Six spin-polarized electrons on Haldane's sphere at 2l = 19 with V₁, V₃ and V₅ repulsion

N = 6 spin-polarized electrons share the 20 orbitals of one Landau level on a sphere, a finite shell with l = 19/2. That is the value 2l = (7/2) N − 2 of Jain's ν = 2/7 state. With n_m the number of pairs of angular momentum 2l − m (m odd), and Haldane's pseudopotentials V_m as coefficients,
H = n₁ + 0.4 n₃ + 0.1 n₅.
Bound the ground-state energy E.

After allowing for any numerical error, bounds are rounded outwards (lower ones down, upper ones up), and the certificate's constant down. Gaps come from the printed numbers.

The 10 numbers n_m ≥ 0 sum to 15. Spread evenly over the pair states they give 4.192, the mean energy of all 38,760 states. The occupations 10000000111100000001 of the L_z orbitals give E ≤ 2.213. An unrestricted determinant (90 ms) gives E ≤ 1.836. The best vector in 1,242 occupation states (50 ms) gives E ≤ 1.431. Gaps to the best upper bound are given as shares of the 2.761 gained below that mean.

Minimizing ⟨H⟩ over mean n_m, under conditions that every state obeys, bounds E from below. The rank-k density multipole has the square G_k = 6 + 2 Σ R_k(m) n_m ≥ 0, where the 6j symbol in R_k(m) = 20(−1)^m{19/2 19/2 19−m; 19/2 19/2 k} makes it a polynomial in x = (19 − m)(20 − m)/199.5 − 1: R₁ = x, R₂ = (399 x² + 2 x − 133)/264.
With G₁ alone, the minimum 0.100 has n₅ = 1 and n₇ = 14, where R₁ ≈ 0.053, −0.218 and G₁ = 0. Dually, with rounded multipliers, every V_m ≥ 0.0805 + 0.3694 R₁, and Σ R_k n_m ≥ −3, so E ≥ 15·0.0805 − 3·0.3694 ≥ 0.099.
With G₁ and G₂ alone, the minimum 0.928 has n₅ = 418/45, n₇ ≈ 2.84 and n₁₉ ≈ 2.87, where R₂ ≈ −0.499, −0.434, 1.000 and G₁ = G₂ = 0. Dually, again with rounded multipliers, every V_m ≥ 0.1935 + 0.4257 R₁ + 0.2322 R₂, so E ≥ 15·0.1935 − 3·0.6579 ≥ 0.928.
With G₁, …, G₈ alone, the minimum 0.943 has n₅ ≈ 9.43, n₇ ≈ 2.58, n₁₇ ≈ 1.80 and n₁₉ ≈ 1.18, where R₇ ≈ −0.224, 0.307, −0.273, −1.000 and G₁ = G₂ = G₇ = 0.
Each row gives the bound, and the multipole that its minimum violates most, both from unrounded n_m.
conditions | E ≥ | gap | worst multipole | time
G_k, k ≤ 1 | 0.100 | 48% | G₂ = −7.1 | <1 ms
G_k, k ≤ 2 | 0.928 | 18% | G₁₃ = −5.4 | <1 ms
G_k, k ≤ 3 | 0.928 | 18% | G₁₃ = −5.4 | <1 ms
G_k, k ≤ 4 | 0.928 | 18% | G₁₃ = −5.4 | <1 ms
G_k, k ≤ 5 | 0.928 | 18% | G₁₃ = −5.4 | 1 ms
G_k, k ≤ 6 | 0.928 | 18% | G₁₃ = −5.4 | 1 ms
G_k, k ≤ 8 | 0.943 | 18% | G₁₃ = −0.23 | 2 ms
G_k, k ≤ 10 | 0.943 | 18% | G₁₃ = −0.23 | 3 ms
G_k, k ≤ 12 | 0.943 | 18% | G₁₃ = −0.23 | 3 ms
G_k, k ≤ 16 | 0.943 | 18% | all ≥ 0 | 3 ms

A rounded certificate for the full linear program subtracts
0.214 G₁ + 0.118 G₂ + 0.003 G₁₃
from H, leaving the constant −2.01000 and pair energies ≥ 0.19674. So E ≥ 15·0.19674 − 2.01000 ≥ 0.941. The best trial state's excess of 0.490 over that sits, by unrounded values, in n₃ (54%), G₂ (18%), n₉ (10%), n₁₁ (5%), n₁₅ (4%) and n₁₃ (4%), with the other 5% in smaller terms. The unrounded certificate, which isn't printed, proves the stronger 0.943.

For cubic O, O†O + OO† has no three-body part, so it constrains the n_m too. Its positivity for O = a†a†a† (T1: 24 blocks up to 3×3, 40 ms) leaves the bound as it is. Adding O = a†a†a (T2: 28 blocks up to 10×10, 0.1 s) gives 1.338 (gap 3.4%). In all, 1.338 ≤ E ≤ 1.431, with the lower bound from the run with T2, whose own certificate isn't printed.

The mean n_m at each optimum, and the structure factor from all the unrounded n_m (uncertified):
m | x | spread evenly | linear program | + T1, T2 | best trial
1 | 0.71 | 2.92 | 0 | 0.00 | 0.04
3 | 0.36 | 2.61 | 0 | 1.82 | 2.22
5 | 0.05 | 2.29 | 9.44 | 6.10 | 5.05
7 | −0.22 | 1.97 | 2.57 | 2.86 | 3.28
9 | −0.45 | 1.66 | 0 | 0.85 | 1.17
11 | −0.64 | 1.34 | 0 | 0.42 | 0.43
13 | −0.79 | 1.03 | 0 | 0.45 | 0.50
15 | −0.90 | 0.71 | 0 | 1.11 | 0.94
17 | −0.97 | 0.39 | 1.89 | 1.06 | 1.08
19 | −1.00 | 0.08 | 1.11 | 0.32 | 0.30
G_k/6 for k = 1, …, 12, linear program: 0, 0, 0.07, 3.17, 0.46, 0.68, 0.02, 1.97, 1.35, 1.38, 0.33, 0.18.
+ T1, T2: 0.00, 0.11, 0.42, 2.19, 0.92, 0.75, 0.79, 1.18, 1.17, 0.90, 0.60, 0.42.
Best trial: 0.00, 0.13, 0.51, 2.04, 0.84, 0.91, 0.90, 1.09, 0.98, 0.85, 0.67, 0.51.

With the same H and other fluxes:
2l | E ≥ | E ≤
17 | 1.928 | 2.047
18 | 1.617 | 1.776
19 | 1.338 | 1.431
20 | 1.089 | 1.246
The cusp E(18) + E(20) − 2E(19) lies between −0.156 and 0.346, which leaves its sign open.